A one-dimensional cluster A₂B₂ with contact forces

The real line holds two bosons A of mass 4 and two bosons B of mass 1. H = Σpᵢ²/2mᵢ + Σgᵢⱼδ(xᵢ − xⱼ) over six pairs (ħ = 1), where g(AA) = −4, g(AB) = −2 and g(BB) = 1. Is A₂B₂ stable, and where is the bottom E of its spectrum?

Decimal bounds, including those on the margin of stability, are rounded outwards (lower ones down, upper ones up). Percentages come from the printed bounds.

A pair of reduced mass μ has the cusp exp(−κ|x|), with κ = −μg: κ(AA) = 4 × 2 = 8, κ(AB) = 2 × 4/5 = 8/5 and κ(BB) = −1 × 1/2 = −1/2. So A₂ is bound at −½ × 8 × 4 = −16 and AB is bound at −½ × 8/5 × 2 = −8/5.

Hall–Post: the internal kinetic energy is the sum of the pairs' relative ones with weights (mᵢ + mⱼ)/10, and each weight divides that pair's energy. Dropping the BB repulsion leaves E ≥ −16/(4/5) − 4 × (8/5)/(1/2) = −164/5 = −32.8000.

Barta: E is at least the least Hψ/ψ of any positive ψ. The product ψ of the six cusps cancels every δ, and decays in each gap at the rate a = Σκ of the pairs spanning it. With vᵢ = −∂ᵢ ln ψ/mᵢ, the four orderings up to reflection have
ordering | a | v | Hψ/ψ = −Σ½mv² | probability
AABB | 56/5, 32/5, 27/10 | −14/5, 6/5, 37/10, 27/10 | −392/25 − 72/25 − 1369/200 − 729/200 = −581/20 | 0.3435
ABAB | 56/5, 107/10, 27/10 | −14/5, 1/2, 2, 27/10 | −392/25 − 1/8 − 8 − 729/200 = −549/20 | 0.2055
ABBA | 56/5, 107/10, 56/5 | −14/5, 1/2, −1/2, 14/5 | −392/25 − 1/8 − 1/8 − 392/25 = −3161/100 | 0.0248
BAAB | 27/10, 107/10, 27/10 | −27/10, −2, 2, 27/10 | −729/200 − 8 − 8 − 729/200 = −2329/100 | 0.4262
The least value, in ABBA, proves E ≥ −3161/100 = −31.6100. The probabilities go as 1/Πa, halved for ABBA and BAAB with no separate mirror image, and averaging with their unrounded values gives E ≤ −26.3297.

The v need not be a gradient. Squaring ∂ᵢ + mᵢvᵢ proves E ≥ −max Σ½mv² whenever the separation speeds of two neighbours, before and after their exchange, add up to at least −2g: 8 for AA, 4 for AB and −2 for BB. The optimum rounds to this, with v reversed and negated in mirror images.
ordering | v | Σ½mv²
AABB | −2.72, 1.28, 3.37, 2.37 | 26.5605
ABAB | −2.7, 0.05, 1.96, 2.9 | 26.46945
ABBA | −2.56, 0.5, −0.5, 2.56 | 26.4644
BAAB | −3.25, −2, 2, 3.25 | 26.5625
In AABB, for instance, AA has 2 × 4 = 8, AB has 2.09 + 1.91 = 4 with ABAB and BB has 2 × (−1) = −2. Hence E ≥ −26.5625.

For an upper bound, let the rate in a gap depend freely on the two groups that it separates: a = 11 for A–AB₂, 2.9 for B–A₂B, 6.2 for A₂–B₂ and 10.9 for AB–AB.
ordering | probability, rounded to sum to 1 | v | Σ½mv² | contacts Σga
AABB | 0.3673 | −2.75, 1.2, 3.3, 2.9 | 27.66 | −44 − 12.4 + 2.9 = −53.5
ABAB | 0.2089 | −2.75, 0.1, 2, 2.9 | 27.34 | −22 − 21.8 − 5.8 = −49.6
ABBA | 0.0276 | −2.75, 0.1, −0.1, 2.75 | 30.26 | −22 + 10.9 − 22 = −33.1
BAAB | 0.3962 | −2.9, −2, 2, 2.9 | 24.41 | −5.8 − 43.6 − 5.8 = −55.2
The unrounded entries give E ≤ −26.4228, and sums of 3, 8 and 24 such functions, with identical particles told apart and then symmetrized, give −26.4453, −26.4636 and −26.4683 (0.64 s).

Against E ≤ −26.4683, relative gaps are 24% for Hall–Post, 19% for Barta and 0.27% for the unrounded v, whose bound is −26.5389 (7 ms). Dropping the BB repulsion lowers that to −27.956. Uncertified, the optimum's multipliers (and the trial state) give probability 0.401 (0.381) to AABB, 0.356 (0.379) to BAAB and 0.214 (0.212) to ABAB, the trial state's three likeliest orderings, while ⟨δ⟩ is 8.35 (8.35) for AA, 2.61 (2.61) for AB and 1.24 (1.33) for BB.

The same bound on the fragments gives thresholds of at least −21.9461 for B + A₂B, −16 for A₂ + B₂, −16/5 for AB + AB and at least −2.6142 for A + AB₂. So A₂B₂ is stable, by at least 4.5222, or about 17% of |E|.